Where the heavier nuclei go in LiHeH₂⁶⁺ as a piece of the body-centred cubic lattice

Sites 1–4 are fixed at (0,0,0), (0,0,2), (1,1,1) and (1,1,3), in units of 1.4/√3. Arrangement I has Li on 1 and He on 2; II has Li on 1 and He on 3; III has Li on 1 and He on 4; IV has Li on 2 and He on 1; V has Li on 3 and He on 1; VI has Li on 2 and He on 3. The other sites hold protons. An electron in ℝ³ has H = −½Δ − Σ Zᵢ/rᵢ in atomic units, Zᵢ being the 4 charges and rᵢ its distances to them. How do I, II, III, IV, V and VI rank by the ground energy E, and by E + U with the nuclear repulsion U?

Bounds are rounded outwards (lower ones down, upper ones up). Differences and the percentage come from the printed bounds.

First, each one's point group, its repulsion, and the upper bound from an atomic orbital exp(−Zᵢrᵢ) on the best site:
I (Cs): U = 7/1.4 + 7/√(7.84/3) + 3/√(21.56/3) is in [10.44919, 10.44920]. Site 1 feels the potential 1/1.4 + 2/1.62 + 1/2.68 ≈ 2.32, and gives E ≤ −6.82.
II (Cs): U = 9/1.4 + 5/√(7.84/3) + 3/√(21.56/3) is in [10.64058, 10.64059]. Site 1 feels the potential 2/1.4 + 1/1.62 + 1/2.68 ≈ 2.42, and gives E ≤ −6.91.
III (Cs): U = 6/1.4 + 5/√(7.84/3) + 6/√(21.56/3) is in [9.61680, 9.61681]. Site 1 feels the potential 1/1.4 + 1/1.62 + 2/2.68 ≈ 2.08, and gives E ≤ −6.57.
IV (Cs): U = 8/1.4 + 7/√(7.84/3) + 2/√(21.56/3) is in [10.79045, 10.79046]. Site 2 feels the potential 2/1.4 + 2/1.62 ≈ 2.66, and gives E ≤ −7.16.
V (Cs): U = 10/1.4 + 5/√(7.84/3) + 2/√(21.56/3) is in [10.98185, 10.98186]. Site 3 feels the potential 3/1.4 + 1/1.62 ≈ 2.76, and gives E ≤ −7.25.
VI (Cs): U = 11/1.4 + 5/√(7.84/3) + 1/√(21.56/3) is in [11.32311, 11.32312]. Site 2 feels the potential 3/1.4 + 1/1.62 ≈ 2.76, and gives E ≤ −7.25.

By Lieb's monotonicity theorem, E can't fall if none of the 6 distances shrinks. No matching of equal nuclei does that for any two of I, II, III, IV, V and VI.

Write E = −k²/2. Relative to −½Δ + k²/2, each k/rᵢ has the eigenvalue 1/n on the nth shell of Sturmians (hydrogen orbitals with exponent k) about its site. Raising these to 1/(N+1) past shell N can only strengthen the attraction, and dropping them only weaken it, so finite matrices enclose E (Birman–Schwinger). The table has these enclosures, and how many of the 15 pairs they order.
N | I | II | III | IV | V | VI | by E | by E+U | time
2 | [−9.41, −4.92] | [−9.41, −5.06] | [−9.40, −4.77] | [−9.41, −5.05] | [−9.42, −5.17] | [−9.42, −5.21] | 0 | 0 | 0.2 s
4 | [−7.54, −6.12] | [−7.61, −6.28] | [−7.45, −5.67] | [−7.67, −6.54] | [−7.75, −6.69] | [−7.76, −6.76] | 0 | 0 | 0.2 s
6 | [−7.13, −6.54] | [−7.24, −6.68] | [−6.94, −6.17] | [−7.38, −6.97] | [−7.48, −7.09] | [−7.49, −7.12] | 3 | 3 | 0.5 s
8 | [−7.01, −6.71] | [−7.12, −6.85] | [−6.78, −6.39] | [−7.30, −7.09] | [−7.40, −7.20] | [−7.42, −7.23] | 9 | 9 | 1.0 s
12 | [−6.94, −6.82] | [−7.052, −6.954] | [−6.68, −6.53] | [−7.240, −7.166] | [−7.347, −7.278] | [−7.368, −7.301] | 14 | 11 | 10 s

N = 12 leaves open V/VI in E, and I/II, I/IV, II/IV, II/V in E + U. The ground state is invariant under its point group, and the same shells give a floor ρ under the second invariant level. So an invariant Gaussian trial function with variance σ² has Temple's E ≥ ⟨H⟩ − σ²/(ρ − ⟨H⟩).
I: 328 functions (8.3 s) give E ≤ ⟨H⟩ ≤ −6.892521 and σ² ≤ 0.000721; with ρ = −5.28, E(I) ≥ −6.892521 − 0.000721/1.612521 ≥ −6.89297.
II: 328 functions (8.6 s) give E ≤ ⟨H⟩ ≤ −7.013335 and σ² ≤ 0.000758; with ρ = −5.32, E(II) ≥ −7.013335 − 0.000758/1.693335 ≥ −7.01379.
IV: 328 functions (8.6 s) give E ≤ ⟨H⟩ ≤ −7.210277 and σ² ≤ 0.000724; with ρ = −5.01, E(IV) ≥ −7.210277 − 0.000724/2.200277 ≥ −7.21061.
V: 328 functions (8.6 s) give E ≤ ⟨H⟩ ≤ −7.319308 and σ² ≤ 0.000760; with ρ = −5.03, E(V) ≥ −7.319308 − 0.000760/2.289308 ≥ −7.31964.
VI: 328 functions (9.3 s) give E ≤ ⟨H⟩ ≤ −7.341023 and σ² ≤ 0.000809; with ρ = −5.32, E(VI) ≥ −7.341023 − 0.000809/2.021023 ≥ −7.34143.

With the best bounds above, the differences in E are V − VI in [0.02138, 0.02213], IV − V in [0.10869, 0.10937], II − IV in [0.19648, 0.19728], I − II in [0.12036, 0.12127] and III − I in [0.21, 0.33]. So VI < V < IV < II < I < III. The widest enclosure is 17% of the least difference between VI and III, 0.661023. The differences in E + U are I − III in [0.50, 0.62], IV − I in [0.02316, 0.02397], II − IV in [0.04660, 0.04742], V − II in [0.03495, 0.03577] and VI − V in [0.31912, 0.31989]. So III < I < IV < II < V < VI. IV beats II although its nuclei repel more.